Weighted Anderson clusters for the spin-(½, 1) Heisenberg ladder with unequal diagonals

Each cell n ∈ ℤ has spins aₙ and bₙ of lengths ½ and 1 (ħ = 1), and

H = Σₙ [−aₙ·aₙ₊₁ − bₙ·bₙ₊₁ + aₙ·bₙ + 0.5 aₙ·bₙ₊₁ + 1.5 bₙ·aₙ₊₁].

Bound the ground-state energy per cell, e, by sharing each coupling among its copies in a finite cluster, equally and then optimally.

Gaps and percentage ranges come from the printed, rounded bounds, and the ranges are rounded outwards (lower ends down, upper ends up).

If the translates of K add up to H, then e is at least K's lowest level. All bounds are verified and rounded outwards. On the consecutive sites a₁, b₁, a₂, b₂ (written a₁…b₂), equal shares give

K = −a₁·a₂ − b₁·b₂ + (1/2) (a₁·b₁ + a₂·b₂ + a₁·b₂) + (3/2) b₁·a₂.

For total spin 1, with a₁ + b₁ and a₁ + b₁ + a₂ of lengths (½, 0), (½, 1), (3/2, 1) or (3/2, 2), the matrix is [[−9/4, √2, −1, 0], [√2, 7/12, 13√2/12, −√10/4], [−1, 13√2/12, 1/6, √5/4], [0, −√10/4, √5/4, 3/2]]. The sectors of K begin at (4 − √57)/4 ≈ −0.887 for total spin 0 (2 multiplets), −3.5634 for 1 (4), −2.265 for 2 (3) and 0.25 for 3 (1). The lowest is a root of 256λ⁴ − 2592λ² + 2592λ + 873. So e ≥ −3.564.

The lowest multiplet has ⟨a₁·b₁⟩ = −0.73 and ⟨a₂·b₂⟩ = −0.61. To first order, moving part of a positive coupling to a copy with a higher mean raises the level. Optimizing and rounding gives

K = −a₁·a₂ − b₁·b₂ + a₂·b₂ + 0.5 a₁·b₂ + 1.5 b₁·a₂.

For total spin 1, with a₁ + b₁ and a₁ + b₁ + a₂ of lengths (½, 0), (½, 1), (3/2, 1) or (3/2, 2), the matrix is [[−7/4, 5√2/4, −1, 0], [5√2/4, 5/6, 13√2/12, −√10/4], [−1, 13√2/12, 1/24, 3√5/8], [0, −√10/4, 3√5/8, 7/8]]. The sectors of K begin at (4 − √57)/4 ≈ −0.887 for total spin 0, −3.541 for 1, −2.637 for 2 and 0.25 for 3. The lowest is a root of 16λ⁴ − 161λ² + 154λ + 49. So e ≥ −3.541. This cluster's −3.540 in the table below uses the shares before rounding.

Matrix-product states of bond dimension χ give e ≤ −3.086 (χ = 2), −3.170 (χ = 4) and −3.183 (χ = 8 to 48). For 9 of the 14 clusters tried, picked by their results, the table has the lower bound with equal shares, that level's total spin, and the bound with optimized shares. A gap is the distance to −3.183 as a fraction of |e| ≈ 3.183.

cluster | spins | states | equal shares | total spin | gap | optimized | gap | time
a₁…b₂ | 4 | 36 | −3.564 | 1 | 12% | −3.540 | 11% | 0.01 s
b₁…b₃ | 5 | 108 | −3.310 | 2 | 4.0% | −3.291 | 3.4% | 0.03 s
a₁…b₃ | 6 | 216 | −3.361 | 3/2 | 5.6% | −3.289 | 3.3% | 0.05 s
b₁…b₄ | 7 | 648 | −3.260 | 5/2 | 2.4% | −3.232 | 1.5% | 0.1 s
a₁…b₄ | 8 | 1296 | −3.302 | 2 | 3.7% | −3.228 | 1.4% | 0.3 s
a₁…a₅ | 9 | 2592 | −3.325 | 3/2 | 4.5% | −3.227 | 1.4% | 0.8 s
b₁…b₅ | 9 | 3888 | −3.239 | 3 | 1.8% | −3.214 | 0.97% | 2 s
a₁…b₅ | 10 | 7776 | −3.273 | 5/2 | 2.8% | −3.211 | 0.88% | 6 s
a₁…a₆ | 11 | 15552 | −3.293 | 2 | 3.5% | −3.210 | 0.85% | 21 s

So −3.210 ≤ e ≤ −3.183. The lower bound comes from the row a₁…a₆, by a separate certificate that is not printed. Optimized, b₁…b₄ already beats the −3.239 of nine spins with equal shares. On a₁…a₅ optimizing gains 0.098. With the rest kept equal, reweighting aₙ·aₙ₊₁ and bₙ·bₙ₊₁ alone recovers 12% of the unrounded gain; aₙ·bₙ alone, 16%; aₙ·bₙ₊₁ alone, 8%; bₙ·aₙ₊₁ alone, 28% (separate gains need not add up).

On a₁…a₆, the rounded shares below, listed from left to right, prove e ≥ −3.226. This cluster's −3.210 in the table above uses the shares before rounding. At the optimum, some state of the lowest level gives all copies of a term one mean. The means are uncertified.

term | copies' means at equal shares | new shares | common mean at the optimum | trial state
aₙ·aₙ₊₁ | 0.25, 0.23, 0.23, 0.23, 0.23 | 0.01, 0.42, −1.74, 0.3, 0.01 | 0.231 | 0.228
bₙ·bₙ₊₁ | 0.96, 0.95, 0.95, 0.94 | −1.04, 0.04, −0.1, 0.1 | 0.966 | 0.955
aₙ·bₙ | −0.80, −0.64, −0.65, −0.66, −0.68 | 0.08, 0.05, 0.38, 0.45, 0.04 | −0.653 | −0.653
aₙ·bₙ₊₁ | −0.64, −0.52, −0.53, −0.54 | −0.09, 0.08, 0.16, 0.35 | −0.539 | −0.514
bₙ·aₙ₊₁ | −0.76, −0.71, −0.71, −0.75, −0.89 | 0.07, 0.84, 0.5, 0.08, 0.01 | −0.727 | −0.728

The classical energy is −2.75, so fluctuations deepen it by 15.7 to 16.8%. Linear spin-wave theory gives −3.1495, above [−3.210, −3.183].

With coupling J on bₙ·aₙ₊₁, the cluster a₁…b₂ has these rounded best shares. The upper bounds use χ ≤ 16.

J | equal-share bound | shares of aₙ·bₙ | e ≥ | e ≤
0.375 | −2.658 | 0.55, 0.45 | −2.658 | −2.448
0.75 | −2.943 | 0.4, 0.6 | −2.941 | −2.672
2.25 | −4.228 | −0.25, 1.25 | −4.174 | −3.757
3 | −4.918 | −0.25, 1.25 | −4.829 | −4.375